Anticommuting sets for the XY model in a field on an infinite comb

Each site has a spin ½ with Pauli matrices X, Y, Z, and a string is a product of these. H is the sum of h over all shifts of the site numbers by multiples of 2. Enclose the ground-state energy per cell, e₀, for
  (a) h = −2X₁X₂ − X₁X₃ − 2Y₁Y₂ − 2Y₁Y₃ − 4Z₁ − Z₂
  (b) h = 2X₁X₂ + 2X₁X₃ + Y₁Y₂ + Y₁Y₃ − 3Z₁ − 3Z₂
  (c) h = 2X₁X₂ − 2X₁X₃ − Y₁Y₂ + 3Y₁Y₃ − Z₁ − 2Z₂

Bounds are rounded outwards (lower ones down, upper ones up). Percentages come from the rounded numbers as printed.

(a) Giving each term its own lowest eigenvalue, e₀ ≥ −12. After averaging the state over shifts, a string and its shifts have the same mean. These terms anticommute:
  X₁X₂ with Y₁Y₃, Z₁, Z₂
  X₁X₃ with Y₁Y₂, Z₁, Y₃Y₄, Y₃Y₅, Z₃
  Y₁Y₂ with Z₁, Z₂
  Y₁Y₃ with Z₁, X₃X₄, X₃X₅, Z₃
A sum Σ aP of mutually anticommuting strings squares to Σ a², so it is at least −√(Σ a²). Splitting the terms into such groups,
  −4Z₁ − 2X₁X₂ − 2Y₁Y₃ ≥ −√(16 + 4 + 4) = −2√6
  −2Y₁Y₂ − X₁X₃ ≥ −√(4 + 1) = −√5
  −Z₂ ≥ −1
and e₀ ≥ −1 − √5 − 2√6 ≥ −8.1351.

Putting a = ⟨P⟩ gives Σ⟨P⟩² ≤ 1 on any such set. These inequalities can be added with weights, even where the sets overlap. The weighted sets
  1 × {Y₁Y₂, Z₂}
  2 × {X₁X₃, Y₁Y₂, Z₁}
  3 × {X₁X₂, Y₁Y₃, Z₁}
add up to 3⟨X₁X₂⟩² + 2⟨X₁X₃⟩² + 3⟨Y₁Y₂⟩² + 3⟨Y₁Y₃⟩² + 5⟨Z₁⟩² + ⟨Z₂⟩² ≤ 6. By Cauchy–Schwarz, with each squared coupling divided by its coefficient in that sum,
  ⟨h⟩² ≤ 6·(4/3 + 1/2 + 4/3 + 4/3 + 16/5 + 1) = 261/5,
so e₀ ≥ −7.2250.

For an upper bound, take the state (unnormalized, with Z = 1 on ↑), repeated every two sites:
  5|↑↑⟩ − 4i|↑↓⟩ − 3i|↓↑⟩ − |↓↓⟩ on sites 1 and 2, with ⟨X₁⟩ = 0, ⟨Y₁⟩ = −38/51, ⟨Z₁⟩ = 31/51, ⟨Z₂⟩ = 1/3, ⟨X₁X₂⟩ = 14/51, ⟨Y₁Y₂⟩ = 2/3
A term's mean is the product of its parts' means in the blocks. This gives ⟨h⟩ = −2·(14/51) − 2·(2/3) − 2·(−38/51)·(−38/51) − 4·(31/51) − 1/3 ≤ −5.7574.

Hence −7.2250 ≤ e₀ ≤ −5.7574, a gap of 25% of the trial energy's depth below the spectrum's mean (at 0). A ring of 12 sites gives −5.805 (uncertified).

(b) Term by term, e₀ ≥ −12. Grouping the terms,
  −3Z₁ + Y₁Y₂ + 2X₁X₃ ≥ −√(9 + 1 + 4) = −√14
  2X₁X₂ − 3Z₂ ≥ −√(4 + 9) = −√13
  Y₁Y₃ ≥ −1
and e₀ ≥ −1 − √13 − √14 ≥ −8.3473.

The weighted sets
  8 × {X₁X₂, Z₂}
  5 × {X₁X₃, Y₁Y₂, Z₁}
  1 × {X₁X₂, Y₁Y₃, Z₁}
  4 × {Y₁Y₃, X₃X₅, Z₃}
add up to 9⟨X₁X₂⟩² + 9⟨X₁X₃⟩² + 5⟨Y₁Y₂⟩² + 5⟨Y₁Y₃⟩² + 10⟨Z₁⟩² + 8⟨Z₂⟩² ≤ 18. By Cauchy–Schwarz,
  ⟨h⟩² ≤ 18·(4/9 + 4/9 + 1/5 + 1/5 + 9/10 + 9/8) = 1193/20,
so e₀ ≥ −7.7234.

For an upper bound, take these blocks side by side, repeated every four sites:
  7|↑↑⟩ + 2|↑↓⟩ − 4|↓↑⟩ − |↓↓⟩ on sites 1 and 2, with ⟨X₁⟩ = −6/7, ⟨Y₁⟩ = 0, ⟨Z₁⟩ = 18/35, ⟨Z₂⟩ = 6/7, ⟨X₁X₂⟩ = −3/7, ⟨Y₁Y₂⟩ = −1/35
  7|↑↑⟩ − 2|↑↓⟩ + 4|↓↑⟩ − |↓↓⟩ on sites 3 and 4, with ⟨X₃⟩ = ⟨Z₄⟩ = 6/7, ⟨Y₃⟩ = 0, ⟨Z₃⟩ = 18/35, ⟨X₃X₄⟩ = −3/7, ⟨Y₃Y₄⟩ = −1/35
The terms of h and of its shift by 2 give e₀ ≤ [2·(−3/7) + 2·(−6/7)·(6/7) − 1/35 − 3·(18/35) − 3·(6/7) + 2·(−3/7) + 2·(6/7)·(−6/7) − 1/35 − 3·(18/35) − 3·(6/7)]/2 = −317/49 ≤ −6.4693.

Hence −7.7234 ≤ e₀ ≤ −6.4693, a gap of 19% of the trial energy's depth below the spectrum's mean (at 0). A ring of 12 sites gives −6.498.

(c) Term by term, e₀ ≥ −11. Grouping the terms,
  2X₁X₂ − 2Z₂ ≥ −√(4 + 4) = −2√2
  −Z₃ + 3Y₁Y₃ − 2X₃X₅ ≥ −√(1 + 9 + 4) = −√14
  −Y₁Y₂ ≥ −1
and e₀ ≥ −1 − 2√2 − √14 ≥ −7.5701.

The weighted sets
  1 × {X₁X₂, Z₂}
  1 × {Y₁Y₂, Z₂}
  1 × {X₁X₂, Y₁Y₃, Z₁}
  2 × {Y₁Y₃, X₃X₅, Z₃}
add up to 2⟨X₁X₂⟩² + 2⟨X₁X₃⟩² + ⟨Y₁Y₂⟩² + 3⟨Y₁Y₃⟩² + 3⟨Z₁⟩² + 2⟨Z₂⟩² ≤ 5. By Cauchy–Schwarz,
  ⟨h⟩² ≤ 5·(4/2 + 4/2 + 1 + 9/3 + 1/3 + 4/2) = 155/3,
so e₀ ≥ −7.1880.

For an upper bound, take these blocks side by side, repeated every four sites:
  7|↑↑↑⟩ − i|↑↑↓⟩ − 4i|↑↓↑⟩ − 2|↑↓↓⟩ + 4i|↓↑↑⟩ + 5|↓↓↑⟩ − 2i|↓↓↓⟩ on sites 1, 3 and 4, with ⟨X₁⟩ = ⟨X₃⟩ = 0, ⟨Y₁⟩ = 104/115, ⟨Z₁⟩ = 5/23, ⟨Y₃⟩ = −20/23, ⟨Z₃⟩ = 17/115, ⟨Z₄⟩ = 97/115, ⟨X₁X₃⟩ = 42/115, ⟨Y₁Y₃⟩ = −106/115, ⟨X₃X₄⟩ = −36/115, ⟨Y₃Y₄⟩ = 52/115
  4|↑⟩ + i|↓⟩ on site 2, with ⟨X₂⟩ = 0, ⟨Y₂⟩ = 8/17, ⟨Z₂⟩ = 15/17
The terms of h and of its shift by 2 give e₀ ≤ [−2·(42/115) − (104/115)·(8/17) + 3·(−106/115) − 5/23 − 2·(15/17) + 2·(−36/115) − 52/115 + 3·(−20/23)·(104/115) − 17/115 − 2·(97/115)]/2 ≤ −5.5877.

Hence −7.1880 ≤ e₀ ≤ −5.5877, a gap of 29% of the trial energy's depth below the spectrum's mean (at 0). A ring of 12 sites gives −6.162.